Replacing the long-range repulsion in a C₁₁H₁₁ radical with one square by a short-range lower bound

The molecule is C₁₁H₁₁, with the SMILES [CH2]C=C1C=C(C=CC=C)C1=C. Its 11 carbons, numbered in that order, have one π orbital each, and the 11 bonds are 1–2–…–9, 10–11, 3–10 and 5–10. The Hamiltonian is H = −t Σ hᵢⱼ + U Σ nᵢ↑nᵢ↓ + Σ Vᵢⱼ(nᵢ − 1)(nⱼ − 1), where hᵢⱼ = Σσ (c†ᵢσ cⱼσ + h.c.) hops along a bond. Here t = 2.4 eV and U = 11.13 eV. The geometry is idealized as flat, with bonds of 1.4 Å, regular rings, radial bonds from the rings and 120° angles in the chains; 1–2–3–10, 10–5–6–7, 5–6–7–8 and 6–7–8–9 are trans. The last sum has each pair of atoms once. At r Å apart, Vᵢⱼ is the Mataga–Nishimoto form U/(1 + Ur/14.4) rounded to 0.01 eV, which at the shortest distances gives 5.35 eV at 1.40 Å, 4.40 eV at 1.98 Å and 3.87 eV at 2.425 Å.

E₀ is the lowest energy of this finite Pariser–Parr–Pople model with 11 π electrons. How much of the repulsion can a short-range model keep, while staying below it as an operator?

Bounds are rounded outwards (lower ones down, upper ones up), and the uniform repulsion W is rounded down. Errors come from the printed numbers.

Up to one-body terms the repulsion is ½Σᵢⱼ Vᵢⱼnᵢnⱼ, with Vᵢᵢ = U. Some of its rows are:
atom 1: 11.13, 5.35, 3.87, 3.28, 2.59, 2.09, 1.93, 1.62, 1.49, 2.83, 2.38
atom 2: 5.35, 11.13, 5.35, 3.71, 3.08, 2.37, 2.09, 1.74, 1.56, 3.71, 3.08
atom 3: 3.87, 5.35, 11.13, 5.35, 4.40, 3.08, 2.59, 2.09, 1.82, 5.35, 3.71
atom 4: 3.28, 3.71, 5.35, 11.13, 5.35, 3.71, 3.28, 2.49, 2.16, 4.40, 3.08
atom 5: 2.59, 3.08, 4.40, 5.35, 11.13, 5.35, 3.87, 2.88, 2.34, 5.35, 3.71
atom 6: 2.09, 2.37, 3.08, 3.71, 5.35, 11.13, 5.35, 3.87, 2.88, 3.71, 3.08

Put xᵢ = nᵢ − 1, so that Σxᵢ = 0; all eigenvalues below are on such neutral vectors. If V − W is positive semidefinite on them, dropping ½x·(V − W)x can only lower the energy. This is Onsager's argument, and it leaves the repulsion W and a one-body potential. The simpler model's ground state, tried in the full H, also gives an upper bound. A uniform on-site W can be as large as V's least eigenvalue, 4.496 eV, whose charge pattern is (0.09, −0.23, 0.47, −0.35, 0.48, −0.24, 0.12, −0.03, 0.01, −0.50, 0.19). With W = 4.49 eV, the dropped term's mean in H's numerical ground state is spread over V's eigenvectors as follows.

eigenvalue v | ⟨x²⟩ along it | ½(v − 4.49)⟨x²⟩
4.496 | 0.5109 | 0.002
4.956 | 0.4860 | 0.113
5.170 | 0.4501 | 0.153
5.542 | 0.4413 | 0.232
5.982 | 0.3762 | 0.281
6.465 | 0.3338 | 0.330
7.942 | 0.1973 | 0.341
9.178 | 0.1296 | 0.304
11.671 | 0.0836 | 0.300
16.723 | 0.0384 | 0.235

A small semidefinite program then chooses, for each of three ranges, a W that is positive semidefinite on neutral vectors and makes that mean nearly least, and V − W ⪰ 0 is checked exactly after rounding. The table has each entry where some W isn't 0.

atom or pair | V | W on-site | W up to one bond | W up to two bonds
1 | 11.13 | 6.94 | 7.39 | 7.63
2 | 11.13 | 3.73 | 6.69 | 6.51
3 | 11.13 | 4.83 | 5.65 | 7.84
4 | 11.13 | 4.44 | 6.19 | 7.02
5 | 11.13 | 4.57 | 5.67 | 7.04
6 | 11.13 | 4.44 | 5.92 | 6.15
7 | 11.13 | 5.22 | 5.73 | 7.54
8 | 11.13 | 4.41 | 6.42 | 8.53
9 | 11.13 | 6.61 | 7.53 | 9.21
10 | 11.13 | 3.13 | 5.31 | 7.61
11 | 11.13 | 7.28 | 7.01 | 8.19
1–2 | 5.35 | 0 | 1.41 | 1.45
2–3 | 5.35 | 0 | 0.81 | 1.71
3–4 | 5.35 | 0 | 0.53 | 1.79
3–10 | 5.35 | 0 | 0.40 | 2.02
4–5 | 5.35 | 0 | 0.56 | 1.52
5–6 | 5.35 | 0 | 0.70 | 1.06
5–10 | 5.35 | 0 | 0.41 | 1.78
6–7 | 5.35 | 0 | 0.51 | 1.16
7–8 | 5.35 | 0 | 0.55 | 2.50
8–9 | 5.35 | 0 | 1.43 | 3.19
10–11 | 5.35 | 0 | 0.69 | 2.20
1–3 | 3.87 | 0 | 0 | 0.82
2–4 | 3.71 | 0 | 0 | −0.04
2–10 | 3.71 | 0 | 0 | 0.20
3–5 | 4.40 | 0 | 0 | 1.11
3–11 | 3.71 | 0 | 0 | 0.77
4–6 | 3.71 | 0 | 0 | −0.02
4–10 | 4.40 | 0 | 0 | 0.79
5–7 | 3.87 | 0 | 0 | 0.24
5–11 | 3.71 | 0 | 0 | 0.59
6–8 | 3.87 | 0 | 0 | 0.43
6–10 | 3.71 | 0 | 0 | 0.25
7–9 | 3.87 | 0 | 0 | 1.53

Each interacting model's energy is certified by Barta's inequality in Lieb's cone of spin-reflection-positive states, in about 3.4 s. The best determinant found gives −17.040 eV, which is 2.159 eV above the last row's upper bound. Errors are measured from that bound, as shares of this correlation energy.

W | largest eigenvalue of V − W | dropped term's mean in H's state | Σ⟨nᵢ↑nᵢ↓⟩ in the simpler model | E₀ ≥ | E₀ ≤ | lower bound's error
none (Hartree) | 16.72 | 9.131 | 2.70 | −32.020 | −15.191 | 594%
uniform on-site | 12.23 | 2.291 | 1.84 | −21.838 | −18.761 | 122%
on-site | 11.71 | 1.640 | 1.73 | −21.080 | −18.897 | 87%
up to one bond | 8.87 | 0.743 | 1.62 | −20.006 | −19.124 | 37%
up to two bonds | 5.11 | 0.317 | 1.57 | −19.531 | −19.183 | 15%
all of V | 0.00 | 0.000 | 1.52 | −19.200 | −19.199 | –

Cutting V off in the fluctuations x, while keeping the one-body potential, isn't safe. Taking U alone or U and the bonds' Vᵢⱼ as W leaves least eigenvalues of −6.63 and −7.72 eV in V − W, and gives energies of about −13.208 and −19.326 eV, the first of which is above E₀.